Which solvable potential comes closest to a charge screened by an exponential cloud?

In the continuum in three dimensions, H = −½∇² + V(r) in atomic units, with V(r) = −(1/r + 0.005)e^(−0.01r). With n radial nodes, bound the levels (n = 0, ℓ = 0), (n = 0, ℓ = 1), (n = 1, ℓ = 0) and (n = 2, ℓ = 0) by pointwise comparison with solvable potentials. Errors, in brackets, are relative to the binding energy.

Bounds are rounded outwards (lower ones down, upper ones up); bounds on U − W may have an extra margin. Errors and the gap come from the printed numbers.

Let U be V plus the centrifugal term. If U − W ≥ c everywhere, min–max puts each level above c plus W's level, and U − W ≤ c puts it below. Each c is proved in interval arithmetic, for rounded parameters. Only some of the forms tried are listed. On each side the last is the best, leaving aside any that barely improves on a simpler one or whose fitted range far exceeds the state's radius. Errors are measured from the middle of the node count's interval.

For n = 0, ℓ = 0, U = −(1/r + 0.005)e^(−0.01r), and a validated node count gives −0.495000248 < E < −0.495000246.
- The Coulomb form, W = ½[s(s − 1)/r² − b/r], has the level ½[−b²/(2n + 2s)²]. With s = 1 and b = 2: W = −1/r and U − W ≥ 0, tightest at r = ∞. Adding ½[−(2/2)²] ≈ −0.50000 gives E ≥ −0.5000 (1.0%).
- From below, the search found no gain, after rounding, from moving s away from 1 in the Coulomb form.
- The oscillator form, W = ½[s(s − 1)/r² + b²r²], has the level ½[b(4n + 2s + 1)]. With s = 1 and b = 0.301: W = 0.0453005r² and U − W ≤ −0.6687, tightest at r ≈ 2.2. Adding ½[0.301·3] ≈ 0.4515 gives E ≤ −0.217 (56%).
- Coulomb, with s = 1 and b = 2: W = −1/r and U − W ≤ 0.005000001, tightest at r = 0. Adding ½[−(2/2)²] ≈ −0.500000000 gives E ≤ −0.49499999 (0.000052%).
- From above, the search found no gain from moving s away from 1 in the Coulomb and oscillator forms.
The gap is 1.0%. This is how far the two best curves lie from U:
r | 0.28 | 0.66 | 1.3 | 2.4 | 3.8
probability inside r | 2% | 15% | 48% | 86% | 98%
Coulomb, below | 0.00500 | 0.00500 | 0.00500 | 0.00500 | 0.00500
Coulomb, above | 8×10⁻⁹ | 4×10⁻⁸ | 1×10⁻⁷ | 5×10⁻⁷ | 1×10⁻⁶

For n = 0, ℓ = 1, U = −(1/r + 0.005)e^(−0.01r) + 1/r², and a validated node count gives −0.12000242 < E < −0.12000241.
- Coulomb, with s = 2 and b = 2: W = 1/r² − 1/r and U − W ≥ 0, tightest at r = ∞. Adding ½[−(2/4)²] ≈ −0.12500 gives E ≥ −0.1250 (4.2%).
- Kratzer, with s = 1.97 and b = 1.94: W = 0.95545/r² − 0.97/r and U − W ≥ −0.00006, tightest at r ≈ 3.0 and ∞. Adding ½[−(1.94/3.94)²] ≈ −0.12122 gives E ≥ −0.1213 (1.1%).
- Oscillator, with s = 2 and b = 0.0639: W = 1/r² + 0.002041605r² and U − W ≤ −0.2347, tightest at r ≈ 6.3. Adding ½[0.0639·5] ≈ 0.1598 gives E ≤ −0.074 (38%).
- Coulomb, with s = 2 and b = 2: W = 1/r² − 1/r and U − W ≤ 0.005, tightest at r = 0. Adding ½[−(2/4)²] ≈ −0.12500000 gives E ≤ −0.1200000 (0.0020%).

For n = 1, ℓ = 0, U = −(1/r + 0.005)e^(−0.01r), and a validated node count gives −0.12000337 < E < −0.12000336.
- Coulomb, with s = 1 and b = 2: W = −1/r and U − W ≥ 0, tightest at r = ∞. Adding ½[−(2/4)²] ≈ −0.12500 gives E ≥ −0.1250 (4.2%).
- Kratzer, with s = 0.99 and b = 1.98: W = −0.00495/r² − 0.99/r and U − W ≥ −0.00006, tightest at r ≈ 0.99 and ∞. Adding ½[−(1.98/3.98)²] ≈ −0.12375 gives E ≥ −0.1239 (3.2%).
- The Eckart form, W = ½[s(s − 1)α²/sinh²(αr) − bα coth(αr)], has the level ½[−b²/(2n + 2s)² − α²(n + s)²] if b > 2α(n + s)². With α = 0.005, s = 1 and b = 2: W = −0.005 coth(0.005r) and U − W ≥ 0.0049999, tightest at r = 0 and ∞. Adding ½[−(2/4)² − 0.01²] ≈ −0.1250500 gives E ≥ −0.120051 (0.040%).
- Coulomb, with s = 1 and b = 2: W = −1/r and U − W ≤ 0.005, tightest at r = 0. Adding ½[−(2/4)²] ≈ −0.12500000 gives E ≤ −0.1200000 (0.0028%).

For n = 2, ℓ = 0, U = −(1/r + 0.005)e^(−0.01r), and a validated node count gives −0.05057145 < E < −0.05057144.
- Coulomb, with s = 1 and b = 2: W = −1/r and U − W ≥ 0, tightest at r = ∞. Adding ½[−(2/6)²] ≈ −0.05556 gives E ≥ −0.0556 (9.9%).
- Kratzer, with s = 0.97 and b = 1.97: W = −0.01455/r² − 0.985/r and U − W ≥ 0, tightest at r = ∞. Adding ½[−(1.97/5.94)²] ≈ −0.05500 gives E ≥ −0.0550 (8.8%).
- Eckart, with α = 0.0051, s = 1 and b = 2: W = −0.0051 coth(0.0051r) and U − W ≥ 0.004999, tightest at r = 0. Adding ½[−(2/6)² − 0.0153²] ≈ −0.055673 gives E ≥ −0.05068 (0.21%).
- Coulomb, with s = 1 and b = 2: W = −1/r and U − W ≤ 0.005, tightest at r = 0. Adding ½[−(2/6)²] ≈ −0.0555556 gives E ≤ −0.050555 (0.033%).
- Eckart, with α = 0.0025, s = 1 and b = 2: W = −0.0025 coth(0.0025r) and U − W ≤ 0.00501393, tightest at r ≈ 14. Adding ½[−(2/6)² − 0.0075²] ≈ −0.05558368 gives E ≤ −0.0505697 (0.0035%).

By these comparisons, the step from (n = 1, ℓ = 0) up to (n = 0, ℓ = 1) is between −0.0013 and 0.0001, which leaves their order open.